Weighted cluster bounds for the t–J–V model on the chain at n = 4/5

Spin-½ electrons move on an infinite one-dimensional lattice, and the operators c are projected so that no site is doubly occupied. The bonds are j–(j+1). Each site has two bonds.

  H = Σ_bonds [−t T_ij + V n_i n_j + J(S_i·S_j − (1/4) n_i n_j)],

with T_ij = Σ_σ (c†_iσ c_jσ + h.c.), n_i = n_i↑ + n_i↓ and S_i the spin at i. Here t = 1, V = 2 and J = 0.4. There are n = 4/5 electrons per site, and e is the ground-state energy per site. How well do clusters of 2 to 10 sites bound e from below?

Bounds are rounded outwards (lower ones down, upper ones up), and a tiny safety margin can shift even round values. Unless stated otherwise, gaps and percentages come from the printed numbers.

Single bonds. First write H as a sum of two-site operators h.
  1 per cell: h = −T_12 + 0.4 S_1·S_2 + 1.9 n_1 n_2. With N = 0 to 2 electrons the lowest levels are 0, −1 and 1.6.
A bond holds N = 8/5 on average, and the cheapest mixture has N = 1 and 2, with weights 2/5 and 3/5, so e ≥ 2/5 × (−1) + 3/5 × (1.6) = 0.5600.

Upper bounds come from trial states. Uncorrelated sites, filled at random, have energy 1.216. A Fermi sea with one fixed spin direction on each site (a net spin of 0.40 per site) gives e ≤ 0.8358. Matrix-product states of bond dimension 16, 40 and 100 give e ≤ 0.6642, 0.6633 and 0.6631. A gap is the distance from a lower bound to 0.6631, relative to the energy 1.216 − 0.6631 = 0.5529 gained over the uncorrelated sites.

Anderson's clusters. Averaging a ground state over the lattice's symmetries keeps its energy and gives equivalent terms equal means. So if a cluster operator h has the same total coefficient, for each type of term, as one cell of H − μ Σ n_i, then e − 0.8μ = ⟨h⟩, which is at least the lowest level λ of h over all sectors of particle number and Sᶻ. Each bound has its own best μ, and a cluster's means refer to a mixture of the lowest states of h with the right density. The table gives the lower bound on e when each total is shared equally, and when the shares are optimized.
row | sites | bonds | largest sector | equal weights | optimized | gap | seconds
(a) | 0 1 2 | 2 | 6 | 0.4325 | 0.5999 | 11% | <0.1
(b) | 0 1 2 3 | 3 | 12 | 0.4323 | 0.6186 | 8.0% | <0.1
(c) | 0 1 2 3 4 | 4 | 30 | 0.4408 | 0.6186 | 8.0% | <0.1
(d) | 0 1 2 3 4 5 | 5 | 90 | 0.5141 | 0.6403 | 4.1% | 0.2
(e) | 0 1 2 3 4 5 6 | 6 | 210 | 0.5369 | 0.6472 | 2.9% | 0.3
(f) | 0 1 2 3 4 5 6 7 | 7 | 560 | 0.5497 | 0.6504 | 2.3% | 0.6
(g) | 0 1 2 3 4 5 6 7 8 | 8 | 1680 | 0.5587 | 0.6523 | 2.0% | 1
(h) | 0 1 2 3 4 5 6 7 8 9 | 9 | 4200 | 0.5614 | 0.6523 | 2.0% | 8
Optimized, (a) with 3 sites beats every equal-weight row.

Number the sites as listed, from 1. Row (a) has bonds 12 23. Its optimized weights, at μ = 5.5, round to
  h = −(T_12 + T_23)/2 + 0.4(S_1·S_2 + S_2·S_3)/2 + 1.9(n_1 n_2 + n_2 n_3)/2 − 2.8(n_1 + n_3)/2 − 2.7 n_2.
With 0, 1, 2, … electrons the lowest levels are about 0.00, −3.01, −3.800, −3.800. The proved minimum gives e ≥ −3.8001 + 5.5 × 0.8 = 0.5999.

Row (c) has bonds 12 23 34 45. Its optimized weights, at μ = 5.08, round to
  h = −0.43(T_12 + T_45)/2 − 0.57(T_23 + T_34)/2 + 0.1(S_1·S_2 + S_4·S_5)/2 + 0.3(S_2·S_3 + S_3·S_4)/2 + 1.02(n_1 n_2 + n_4 n_5)/2 + 0.88(n_2 n_3 + n_3 n_4)/2 − 1.26(n_1 + n_5)/2 − 2.57(n_2 + n_4)/2 − 1.25 n_3.
The levels are about 0.00, −1.69, −2.94, −3.398, −3.445, −3.37. The proved minimum gives e ≥ −3.4455 + 5.08 × 0.8 = 0.6185. A separate certificate, not shown, has less rounded coefficients, and its own minimum over all particle numbers gives 0.6186.

Row (d) has bonds 12 23 34 45 56. Its optimized weights, at μ = 4.953, round to
  h = −0.275(T_12 + T_56)/2 − 0.458(T_23 + T_45)/2 − 0.267 T_34 + 0.087(S_1·S_2 + S_5·S_6)/2 + 0.188(S_2·S_3 + S_4·S_5)/2 + 0.125 S_3·S_4 + 0.483(n_1 n_2 + n_5 n_6)/2 + 0.9(n_2 n_3 + n_4 n_5)/2 + 0.517 n_3 n_4 − 0.61(n_1 + n_6)/2 − 1.819(n_2 + n_5)/2 − 2.524(n_3 + n_4)/2.
The levels are about 0.00, −1.61, −2.62, −3.15, −3.322, −3.322, −3.24. The proved minimum gives e ≥ −3.3222 + 4.953 × 0.8 = 0.6402. A separate certificate with less rounded coefficients gives 0.6403.

Row (g) has bonds 12 23 34 45 56 67 78 89. In its certificate, at μ = 5.06, h is the sum over rows of the coefficient times the average of the operators.
operators | equal share | mean at equal shares (uncertified) | optimized coefficient, rounded
T_ij, total −1:
  T_12, T_89 | 1/4 | 0.11 | −0.08
  T_23, T_78 | 1/4 | 0.50 | −0.2
  T_34, T_67 | 1/4 | 0.57 | −0.32
  T_45, T_56 | 1/4 | 0.36 | −0.4
S_i·S_j, total 0.4:
  S_1·S_2, S_8·S_9 | 1/4 | −0.53 | 0.03
  S_2·S_3, S_7·S_8 | 1/4 | −0.15 | 0.08
  S_3·S_4, S_6·S_7 | 1/4 | −0.18 | 0.13
  S_4·S_5, S_5·S_6 | 1/4 | −0.27 | 0.16
n_i n_j, total 1.9:
  n_1 n_2, n_8 n_9 | 1/4 | 0.80 | 0.18
  n_2 n_3, n_7 n_8 | 1/4 | 0.47 | 0.38
  n_3 n_4, n_6 n_7 | 1/4 | 0.40 | 0.6
  n_4 n_5, n_5 n_6 | 1/4 | 0.56 | 0.74
n_i, total −5.06:
  n_1, n_9 | 2/9 | 0.98 | −0.23
  n_2, n_8 | 2/9 | 0.81 | −0.74
  n_3, n_7 | 2/9 | 0.66 | −1.31
  n_4, n_6 | 2/9 | 0.74 | −1.79
  n_5 | 1/9 | 0.82 | −0.99
The levels are about 0.00, −1.25, −2.13, −2.72, −3.08, −3.28, −3.373, −3.396, −3.396, −3.34. The proved minimum gives e ≥ −3.3961 + 5.06 × 0.8 = 0.6519. A separate certificate with less rounded coefficients gives 0.6523. Equal weights let ⟨T_34⟩ exceed ⟨T_12⟩ by 0.46, and the optimum brings both to about 0.38.

Reweighting (g) gains 0.0936, or 90% of its gap at equal weights. By the unrounded bounds of separate runs, reweighting only n_i gives 91% of that gain, only n_i n_j gives 72%, only T_ij gives 60% and only S_i·S_j gives 16%. Reweighting all but n_i gives 80%, all but n_i n_j gives over 99%, all but T_ij gives 96% and all but S_i·S_j gives 95%.

The gap 0.0108 of (g) splits among the terms of H by the difference of their uncertified means:
term | coefficient per site | mean in the bound | in the best trial state | part of the gap
T_ij | −1 | 0.37730 | 0.37042 | 0.0069
S_i·S_j | 0.4 | −0.28279 | −0.27556 | 0.0029
n_i n_j | 1.9 | 0.60146 | 0.60194 | 0.0009
These approximate parts add up to 0.0107.

Result: 0.6523 ≤ e ≤ 0.6631, a gap of 2.0%. The lower bound comes from the separate certificate for row (g). The best mean-field energy found, 0.8358, is too high by 0.1727 to 0.1835.